Particular solutions in a convex heptagon

The vertices are A(1, 0), B(4, 1), C(6, 2), D(5, 4), E(1, 5), F(0, 2) and G(0, 1), anticlockwise. Enclose the lowest eigenvalues of the continuum −∇² with hard walls.

Bounds are rounded outwards (lower ones down, upper ones up), and the relative error ε is rounded up.

In polar coordinates about a corner, with θ = 0 on the next side and continuous across the polygon, write [ν] = J_ν(1.02r) sin νθ. If ν is a multiple of 180°/angle, this vanishes on both adjacent sides. The sum u of the terms below solves −∇²u = 1.02²u exactly, and is fitted to be small on the walls. Every fit starts from an accurate finite-element estimate of the level.

corner | angle | terms | r, θ at (2.5, 2.5) | value there
A | 116.57° | 0.59[1.544] + 2.46[3.088] | 2.915, 40.6° | 0.8286
B | 171.87° | 0.45[1.047] − 1.65[2.095] − 2.31[3.142] | 2.121, 108.4° | 0.7716
C | 90° | −2.93[2] | 3.536, 55.3° | −1.2173
D | 130.60° | 0.68[1.378] + 0.99[2.756] | 2.915, 45.0° | 0.5704
E | 94.40° | 3.33[1.907] | 2.915, 49.4° | 1.6364
F | 161.57° | −1.29[1.114] + 1.1[2.228] + 1.54[3.342] | 2.550, 101.3° | −1.0090
G | 135° | −0.77[4/3] + 1.65[8/3] | 2.915, 76.0° | −0.5804

side | u at its midpoint, corner by corner | proved bound on its size along the side
AB | −0.134 − 0.077 + 0.196 − 0.193 + 0.226 = 0.018 | 0.024
BC | 0.123 − 0.050 − 0.342 − 0.194 + 0.486 = 0.023 | 0.027
CD | 0.433 − 0.940 − 0.002 + 0.277 + 0.253 = 0.021 | 0.028
DE | 0.4125 + 0.7021 − 0.7924 + 0.1429 − 0.4691 = −0.0040 | 0.013
EF | −0.699 + 0.189 + 0.590 + 0.288 − 0.360 = 0.008 | 0.028
FG | −0.051 − 0.500 + 0.541 − 0.077 + 0.113 = 0.026 | 0.029
GA | −0.179 + 0.228 − 0.165 + 0.183 − 0.038 = 0.029 | 0.030

On the disc of radius 1.85 about (2.5, 2.5), the angular mean of u is 1.0003 J₀(1.02r), whose square integrates to 1.0003²π×1.85²(J₀² + J₁²), with J₀ = 0.2894 and J₁ = 0.5814 at the rim. So ‖u‖ ≥ 2.13. Then ε = (wall maximum)√area/‖u‖ ≤ 0.030√19.5/2.13 ≤ 0.063, and Moler–Payne puts a level between 1.02²/(1 ± ε), in [0.97, 1.12]. It is λ₁, since finite elements prove λ₂ ≥ 2.19. Longer sums, with the wavenumber refitted, give:

terms | relative error ε | lower | upper | time
16 | 0.032 | 1.014 | 1.082 | 0.2 s
24 | 0.00096 | 1.0490 | 1.0511 | 0.3 s
32 | 0.00013 | 1.04990 | 1.05018 | 0.3 s
40 | 9.4×10⁻⁶ | 1.050027 | 1.050048 | 0.4 s
48 | 1.0×10⁻⁶ | 1.0500363 | 1.0500385 | 0.6 s

With one corner left out and all 32 terms placed at the others, ε is 0.023 without D (ν = 1.378), 0.015 without F (ν = 1.114), 0.014 without B (ν = 1.047), 0.0080 without G (ν = 4/3), 0.0075 without A (ν = 1.544), 0.0016 without E (ν = 1.907) and 0.00030 without C (ν = 2).

Higher levels are enclosed in the same way, and numbered by finite-element bounds on their neighbours.

level | the one before ≤ | the next ≥ | ε, 48 terms | enclosure
2 | 1.06 | 2.86 | 4.0×10⁻⁶ | 2.208866 to 2.208885
3 | 2.21 | 3.88 | 6.2×10⁻⁶ | 2.892002 to 2.892038
4 | 2.90 | 4.57 | 1.8×10⁻⁵ | 3.93830 to 3.93845